Three different atoms in a one-dimensional trap

Atoms A, B and C of masses 4, 1 and 1 move on a continuous line, each in a harmonic trap with ħ = ω = 1. Pairs repel by gδ(x − x′), with g(AB) = 5, g(AC) = 2 and g(BC) = 10. E is the lowest level of even parity of the internal motion, without the centre of mass's ½.

Bounds are rounded outwards (lower ones down, upper ones up). Gaps come from the printed numbers.

In mass-scaled coordinates this is a plane oscillator, where a pair of reduced mass μ makes a δ line of strength γ = g√μ: 5√(4/5) = 4.4721 for AB, 2√(4/5) = 1.7889 for AC and 10√(1/2) = 7.0711 for BC. Each ordering fills a wedge of angle φ, with cos²φ = (4/5) × (4/5)/4² = 1/25 (78.463°) for BAC, cos²φ = (4/5) × (1/2)/1² = 2/5 (50.768°) for ABC and cos²φ = (4/5) × (1/2)/1² = 2/5 (50.768°) for ACB. Free levels are 1, 3, 3, 3, 5, 5, 5, 5, …, and hard cores on all three pairs give 1 + 180°/78.463° in BAC, so 1 ≤ E ≤ 3.295.

In the free state with (0, 0) quanta along and across AB, √π V = 4.4721 + 1.7889 + 7.0711 ≈ 13.332, so first order estimates 1 + 13.332/√π = 8.522, beyond even the hard-core value.

Weinstein weakens each line by letting it act on only n Hermite modes. With G their free resolvent, each negative eigenvalue of 1/γ + G(ε) is a level lifted above ε. Take ε = 2.33 and the mode exp(−x²/2), which leaves 1.83 for the motion across. On one line G = Γ(−0.665)/2Γ(−0.165) = 0.29334. Between lines √π G = Σⱼ C(2j, j) 4⁻ʲ cos²ʲφ/(2j + 1 − ε):
AB and AC: −1/1.33 + (1/50)/0.67 + (3/5000)/2.67 + 2.00×10⁻⁵/4.67 + 7.00×10⁻⁷/6.67 + …, so the whole series gives G = −0.40723
AB and BC: −1/1.33 + (1/5)/0.67 + (3/50)/2.67 + (1/50)/4.67 + (7/1000)/6.67 + …, so G = −0.23987
AC and BC: −1/1.33 + (1/5)/0.67 + (3/50)/2.67 + (1/50)/4.67 + (7/1000)/6.67 + …, so G = −0.23987.
On AB, AC and BC, 1/γ + G = [[0.22361 + 0.29334, −0.40723, −0.23987], [−0.40723, 0.55902 + 0.29334, −0.23987], [−0.23987, −0.23987, 0.14142 + 0.29334]], with eigenvalues −0.0080, 0.679 and 1.13. Of one free level under 2.33, none can stay, so E ≥ 2.33. At 2.38, [[0.569, −0.391, −0.211], [−0.391, 0.904, −0.211], [−0.211, −0.211, 0.487]] lifts zero of one, too few.

Rayleigh–Ritz with polynomials in each wedge's polar coordinates gives upper bounds. Gaps are relative to the shift from 1, about 1.81.
n | trial functions | lower | upper | gap | time
1 | 7 | 2.33 | 3.00 | 37% | 0.13 s
2 | 19 | 2.772 | 2.809 | 2.0% | 0.14 s
4 | 61 | 2.8007 | 2.8056 | 0.27% | 0.18 s
8 | 127 | 2.8044 | 2.8056 | 0.066% | 0.27 s
16 | 271 | 2.80521 | 2.80552 | 0.017% | 0.46 s
32 | 433 | 2.805422 | 2.805515 | 0.0051% | 1.2 s
So 2.805422 ≤ E ≤ 2.805515. Eight modes give 2.155 without AB (whose trial ⟨V⟩ is 0.125), 2.250 without AC (whose trial ⟨V⟩ is 0.248) and 2.294 without BC (whose trial ⟨V⟩ is 0.035).

The same methods enclose the other low levels of this symmetry.
level | free | bounds (lower at n = 8) | all cores hard
second | 3 | [3.931951, 3.932023] | 1 + 180°/50.768° ≈ 4.546 in ABC
third | 3 | [4.143573, 4.143598] | 1 + 180°/50.768° ≈ 4.546 in ACB
fourth | 3 | [4.7196, 4.7234] | 3 + 180°/78.463° ≈ 5.294 in BAC
fifth | 5 | [5.219004, 5.219008] | 1 + 360°/78.463° ≈ 5.588 in BAC
sixth | 5 | [5.87837, 5.87860] | 3 + 180°/50.768° ≈ 6.546 in ABC

Scaling all couplings:
g(AB), g(AC), g(BC) | lower at n = 16 | upper
0.5, 0.2, 1 | 1.587657 | 1.587718
2.5, 1, 5 | 2.47354 | 2.47391
10, 4, 20 | 3.03269 | 3.03288
50, 20, 100 | 3.241240 | 3.241308